Onsager's bound for 65 line charges in a round harmonic trap

65 classical line charges (or point vortices) move in a plane: 25 of kind A (charge q = 1, stiffness s = 1) and 40 of kind B (charge q = 1, stiffness s = 2). A pair at distance r has the energy −qq′ ln r, and the trap gives each particle qsρ²/2, where ρ is its distance from the centre. Enclose the lowest energy E₀.

Bounds are rounded outwards (lower ones down, upper ones up). Percentage gaps come from the printed bounds.

Onsager's idea is to smear each charge over a disc of radius a. By Newton's theorem that can only lower the repulsions, and it adds the self-energy q²(1/8 − ½ ln a). The result is a charged fluid, whose energy is convex in its density, so it can't lie below the fluid's equilibrium.

The fluid. A layer that encloses the charge y balances at ρ² = y/s, and adds (y/2)(1 − ln(y/s)) per unit charge, whose integral is y²(3/8 − ¼ ln(y/s)). Stiffer kinds lie inside, with empty gaps between them.
kind | y | ρ | energy
B | 0 to 40 | 0 to 4.472 | −598.293
A | 40 to 65 | 6.325 to 8.062 | −1949.270
The total is −2547.563.

Smearing also raises a particle's trap energy by (1/4)qsa². The two costs are least at a² = q/s, when the disc has the fluid's density, and then total q²(3/8 − ½ ln a). The table uses the unrounded a.
kind | a | cost each | cost in all
A | 1 | 0.375 | 9.375
B | 0.7071 | 0.54829 | 21.932
Subtracting 31.307 gives E₀ ≥ −2578.870.

The best of 300 numerical descents gives −2578.870 ≤ E₀ ≤ −2578.587. Its particles lie at these ρ:
kind | fluid | crystal | 2a | median distance to the nearest particle of any kind
A | 6.32–8.06 | 25 at 7.21 | 2.00 | 1.81
B | 0.00–4.47 | 1 at 0.01, 7 at 1.41–1.42, 13 at 2.57–2.71, 19 at 3.85–3.89 | 1.41 | 1.25

Overlapping discs account for 11.8% of the gap (uncertified, from unrounded values): 25 AA pairs within 2.00, the closest at 1.81 (2.7%) and 72 BB pairs within 1.41, the closest at 1.22 (9.1%). The rest is the smeared crystal's energy above the fluid's. Relative to Σq² = 65, the gap is 0.44%. Other shapes, each at its best size, do no better:
smearing | lower bound | gap
hollow rings | −2582.01 | 5.3%
Gaussian clouds | −2580.13 | 2.4%
discs of one radius, 0.787 | −2579.74 | 1.8%